Barta's rule for hard-core bosons on a bow tie

The bonds ⟨ij⟩ are 1–2, 1–3, 2–3, 3–4, 3–5, 4–5. N bosons, at most one to a site, have H = Σ [V nᵢnⱼ + t(bᵢ†bⱼ + bⱼ†bᵢ)]. Does Barta's rule, that E₀ ≥ min Hψ/ψ for positive ψ, apply to the lowest level E₀ of the sector named? Enclose that level.
  (a) N = 2; t = 1 on 1–2, 4–5 and 2 elsewhere; V = −2; even under the site swap (1 2)(4 5) and even under the site swap (1 4)(2 5)
  (b) N = 2; t = 2; V = 4 on 1–2, 4–5 and 3 elsewhere; even under the site swap (1 2)(4 5) and even under the site swap (1 4)(2 5)
  (c) N = 2; t = 1 on 1–2, 4–5 and 3 elsewhere; V = 2; even under the site swap (1 2)(4 5) and even under the site swap (1 4)(2 5)
  (d) N = 2; t = 2; V = 1; even under the site swap (1 2)(4 5) and even under the site swap (1 4)(2 5)

Bounds are rounded outwards (lower ones down, upper ones up). Percentages come from the rounded numbers as printed.

(a) The amplitudes (with their weights) are ψ₁ on 11000 (2), ψ₂ on 10100 (4), ψ₃ on 10010 (2), ψ₄ on 10001 (2). The weight w counts the configurations that share an amplitude, up to a sign. H is symmetric for the squared norm Σ wψ², and ⟨H⟩ = Σ wψ(Hψ)/Σ wψ². Now
  (Hψ)₁ = −2ψ₁ + 4ψ₂
  (Hψ)₂ = 2ψ₁ − ψ₂ + 2ψ₃ + 2ψ₄
  (Hψ)₃ = 4ψ₂ + 2ψ₄
  (Hψ)₄ = 4ψ₂ + 2ψ₃
The rule needs every off-diagonal element of H to be negative or zero. Around ψ₃ → ψ₂ → ψ₄ → ψ₃ the elements are 4, 2, 2. An odd number are positive, and changing the signs of amplitudes keeps the elements' product. So they cannot all be made negative, and the rule does not apply.

For an upper bound, ψ = (7, −6, 3, 3) has Hψ = (−38, 32, −18, −18) and ⟨H⟩ = (−532 − 768 − 108 − 108)/(98 + 144 + 18 + 18) = −758/139 ≤ −5.4532. Yet (1, 2, 3, 3) goes to (6, 12, 14, 14), from which the rule would give the false E₀ ≥ 14/3.

Making every off-diagonal element negative can only lower E₀, as replacing ψ by |ψ| shows, and then the rule holds. That matrix maps (9, 10, 9, 9) to (−58, −64, −58, −58), so E₀ ≥ −58/9 ≥ −6.4445. Completing squares keeps the signs:
  ⟨ψ|H + 11/2|ψ⟩ = (1/7)(7ψ₁ + 8ψ₂)² + (1/11)(8ψ₂ + 11ψ₃ + 4ψ₄)² + (7/165)(8ψ₂ + 15ψ₄)² + (34/105)ψ₂² ≥ 0,
so E₀ ≥ −11/2.

Hence −5.5 ≤ E₀ ≤ −5.4532, a gap of 1.4% of the trial energy's depth below the best unsymmetrized configuration (at −2). Numerically (uncertified) E₀ ≈ −5.4584, so the lower bound has 89% of the slack.

(b) Now
  (Hψ)₁ = 4ψ₁ + 4ψ₂
  (Hψ)₂ = 2ψ₁ + 5ψ₂ + 2ψ₃ + 2ψ₄
  (Hψ)₃ = 4ψ₂ + 4ψ₄
  (Hψ)₄ = 4ψ₂ + 4ψ₃
Around ψ₃ → ψ₂ → ψ₄ → ψ₃ the elements are 4, 2, 4, so again the rule does not apply.

For an upper bound, ψ = (0, 0, 1, −1) has Hψ = (0, 0, −4, 4) and ⟨H⟩ = (−8 − 8)/(2 + 2) = −4. Yet (2, 3, 2, 2) goes to (20, 27, 20, 20), from which the rule would give the false E₀ ≥ 9.

With its off-diagonal elements made negative, H maps (2, 3, 7, 7) to (−4, −17, −40, −40), so E₀ ≥ −40/7 ≥ −5.7143. Better,
  ⟨ψ|H + 4|ψ⟩ = 4(2ψ₁ + ψ₂)² + 8(ψ₂ + ψ₃ + ψ₄)² + 24ψ₂² ≥ 0,
so E₀ ≥ −4. The bounds meet, so E₀ = −4.

(c) Now
  (Hψ)₁ = 2ψ₁ + 6ψ₂
  (Hψ)₂ = 3ψ₁ + 3ψ₂ + 3ψ₃ + 3ψ₄
  (Hψ)₃ = 6ψ₂ + 2ψ₄
  (Hψ)₄ = 6ψ₂ + 2ψ₃
Around ψ₃ → ψ₂ → ψ₄ → ψ₃ the elements are 6, 3, 2, so again the rule does not apply.

For an upper bound, ψ = (−6, 7, −6, −6) has Hψ = (30, −33, 30, 30) and ⟨H⟩ = (−360 − 924 − 360 − 360)/(72 + 196 + 72 + 72) = −501/103 ≤ −4.8640. Yet (2, 3, 2, 2) goes to (22, 27, 22, 22), from which the rule would give the false E₀ ≥ 9.

With its off-diagonal elements made negative, H maps (3, 4, 5, 5) to (−18, −27, −34, −34), so E₀ ≥ −34/5 = −6.8. Better,
  ⟨ψ|H + 49/10|ψ⟩ = (3/115)(23ψ₁ + 20ψ₂)² + (1/245)(60ψ₂ + 49ψ₃ + 20ψ₄)² + (87/5635)(20ψ₂ + 23ψ₄)² + (34/115)ψ₂² ≥ 0,
so E₀ ≥ −49/10.

Hence −4.9 ≤ E₀ ≤ −4.8640, a gap of 0.74% of the trial energy's depth below the best unsymmetrized configuration (at 0). Numerically E₀ ≈ −4.8655, so the lower bound has 96% of the slack.

(d) Now
  (Hψ)₁ = ψ₁ + 4ψ₂
  (Hψ)₂ = 2ψ₁ + 3ψ₂ + 2ψ₃ + 2ψ₄
  (Hψ)₃ = 4ψ₂ + 4ψ₄
  (Hψ)₄ = 4ψ₂ + 4ψ₃
Around ψ₃ → ψ₂ → ψ₄ → ψ₃ the elements are 4, 2, 4, so again the rule does not apply.

For an upper bound, ψ = (0, 0, 1, −1) has Hψ = (0, 0, −4, 4) and ⟨H⟩ = (−8 − 8)/(2 + 2) = −4. Yet (1, 2, 2, 2) goes to (9, 16, 16, 16), from which the rule would give the false E₀ ≥ 8.

With its off-diagonal elements made negative, H maps (4, 6, 11, 11) to (−20, −34, −68, −68), so E₀ ≥ −68/11 ≥ −6.1819. Better,
  ⟨ψ|H + 4|ψ⟩ = (2/5)(5ψ₁ + 4ψ₂)² + 8(ψ₂ + ψ₃ + ψ₄)² + (68/5)ψ₂² ≥ 0,
so E₀ ≥ −4. The bounds meet, so E₀ = −4.